Is there a complete gap above band 2 of a rectangular lattice with plane group pm?

An atom in the infinite continuum has H = −∇² + V with

V = −0.2 cos y + 0.4 sin y + 0.3 cos x cos y.

The coordinates are the phases bᵢ·r of the cell's reciprocal basis, so ∇² = ∂x² + 0.75∂y², with energies in units of ħ²b₁²/2m. Reciprocal vectors G = (h, j) have integer entries, and |G|² = h² + 0.75j². Bound Δ = min E₃(k) − max E₂(k), over the whole Brillouin zone of the primitive cell.

Bounds are rounded outwards (lower ones down, upper ones up), and squared distances are rounded up. Percentages and bounds on Δ come from the printed numbers, unless marked “before rounding” or “by slope”.

Term by term V ≥ −(0.2×1 + 0.4×1 + 0.3×1) = −0.9, and subdividing the cell proves V ≥ v = −0.641. Treated as separate oscillators (uncertified), the wells give Δ ≈ 0.36.

well at (in units of π) | per primitive cell | V | curvatures κ | quanta √(2κ) | lowest level
(1, 1.79) | 1 | −0.640 | 0.234, 0.480 | 0.684, 0.980 | 0.192
(0, 1.42) | 1 | −0.412 | 0.0728, 0.309 | 0.382, 0.786 | 0.172

Symmetry and time reversal leave 1/4 of the zone, a quadrilateral with corners Γ = (0, 0), Y = (0, 1/2), X = (1/2, 0) and S = (1/2, 1/2), where |k|² ≤ 7/16. Plane waves up to a cutoff give upper bounds. On the rest H(k) ≥ d(G) = (|G| − |k|max)² − 0.641. If every d exceeds 1.1, subtracting Σ V|G⟩⟨G|V/(d − 1.1) over them (Schur) gives a lower matrix, whose levels below 1.1 are lower bounds at every k. Where a coarse search puts the edges, the two matrices give:

G² up to | waves | least d | E₂ at Γ | E₃ at (3/10, 1/2)
3 | 11 | (√4 − 0.661)² − 0.641 ≈ 1.2 | [0.149, 0.652] | [0.330, 0.520]
6.75 | 23 | (√7 − 0.661)² − 0.641 ≈ 3.3 | [0.64927, 0.64943] | [0.50608, 0.50692]
13 | 51 | (√15.75 − 0.661)² − 0.641 ≈ 10.3 | [0.649365, 0.649366] | [0.506466, 0.506467]

With 51 waves, the symmetry points and corners show that Δ ≤ 0.603 − 0.649 = −0.046:

k | levels for V = 0 | lower bands, roughly | E₂ | E₃
Γ | 0, 3/4 (×2) | −0.13 | [0.649, 0.650] | [0.825, 0.826]
Y | 3/16 (×2), 19/16 (×4) | −0.08 | [0.349, 0.350] | [0.932, 0.933]
X | 1/4 (×2), 1 (×4) | 0.09 | [0.148, 0.149] | [0.962, 0.963]
S | 7/16 (×4) | 0.13 | [0.208, 0.209] | [0.602, 0.603]

In between, use that H(k) − |k|² is affine in k. Cut the domain into six cells and freeze the two lowest states of each centre. Their top Ritz value is at least E₂ and convex in k, so the corners prove E₂ ≤ 0.735:

corners | top Ritz value there
Γ, Y, (1/4, 1/4) | 0.729, 0.371, 0.503
Γ, (1/4, 0), (1/8, 1/8) | 0.735, 0.475, 0.574
(1/8, 1/8), (1/4, 0), (1/4, 1/4) | 0.584, 0.444, 0.432
(1/4, 0), X, (1/4, 1/4) | 0.424, 0.155, 0.453
(1/4, 1/4), Y, S | 0.462, 0.482, 0.422
(1/4, 1/4), X, S | 0.442, 0.180, 0.270

For E₃, cut the domain afresh, and in each cell add to the lower matrix a large multiple of the projector on the centre's two lowest states. That has rank two, so the least eigenvalue μ is still at most E₃. For any point c, μ − |k − c|² is concave in k, so its least value at the corners bounds the whole cell. With rounded entries this gives E₃ ≥ 0.481, as the worst cell keeps the better bound that the same test gave on a larger cell, from which it was cut:

corners | μ there | c | squared distance to c | least difference | bound kept from a larger cell
Γ, Y, (1/4, 1/4) | 0.753, 0.923, 0.502 | (1/4, 1/4) | 0.110, 0.110, 0 | 0.502 | –
Γ, X, (1/4, 1/4) | 0.728, 0.938, 0.561 | (1/4, 1/4) | 0.110, 0.110, 0 | 0.561 | –
(1/4, 1/4), Y, (1/4, 1/2) | 0.503, 0.917, 0.524 | (0.25, 0.32) | 0.004, 0.087, 0.025 | 0.499 | –
(1/4, 1/4), (1/4, 1/2), (3/8, 3/8) | 0.573, 0.497, 0.527 | (1/4, 1/2) | 0.047, 0, 0.028 | 0.497 | –
(1/4, 1/4), X, S | 0.562, 0.925, 0.542 | (0.4, 0.4) | 0.040, 0.130, 0.018 | 0.522 | –
(3/8, 3/8), (1/4, 1/2), S | 0.544, 0.469, 0.591 | (1/4, 1/2) | 0.028, 0, 0.063 | 0.469 | 0.481 on (1/4, 1/4), (1/4, 1/2), S

Conversely, E₂ ≥ 0.64936580 at Γ and E₃ ≤ 0.50519849 at about (0.313, 0.500), found by the bisection below, so Δ ≤ −0.14416731. The slack is the distance to that, as a share of its size. Now bisect the worst cell repeatedly, each half keeping its parent's bound if that is better. Here the corner values and distances aren't rounded. For comparison, the last column uses only that √(E + 0.641) has slope at most 1 in k, with at least as many cells.

cells | max E₂ ≤ | min E₃ ≥ | Δ ≥ | slack | time | Δ ≥, by slope
2 + 2 | 0.846 | 0.268 | −0.578 | 301% | 15 ms | −1.351
6 + 6 | 0.735 | 0.481 | −0.254 | 76% | 62 ms | −0.799
24 + 24 | 0.6500 | 0.5045 | −0.1455 | 0.92% | 0.3 s | −0.362
100 + 100 | 0.64936582 | 0.50519840 | −0.14416742 | 7.6×10⁻⁵% | 1.2 s | −0.199

So −0.14416742 ≤ Δ ≤ −0.14416731, and the bands overlap. Before rounding, the cutoff's uncertainty in the two levels behind the upper bound makes up 97% of this interval. Discarding the cells whose bounds rule them out puts the maximum within 0.000081 of Γ and the minimum within 0.002 of (0.313, 0.5), up to symmetry, so the overlap is indirect. The symmetry points and corners alone overestimate Δ by at least 0.602 − 0.65 + 0.1441 = 0.0961.

The same proof at other depths gives:

V scaled by | max E₂ | min E₃ | Δ
0.5 | [0.724, 0.725] | [0.472, 0.473] | [−0.253, −0.251]
1 | [0.64936580, 0.64936582] | [0.50519840, 0.50519849] | [−0.14416742, −0.14416731]
1.5 | [0.536, 0.537] | [0.525, 0.526] | [−0.012, −0.010]
2 | [0.397, 0.398] | [0.519, 0.520] | [0.121, 0.123]

The gap opens between 1.5 and 2 times this depth.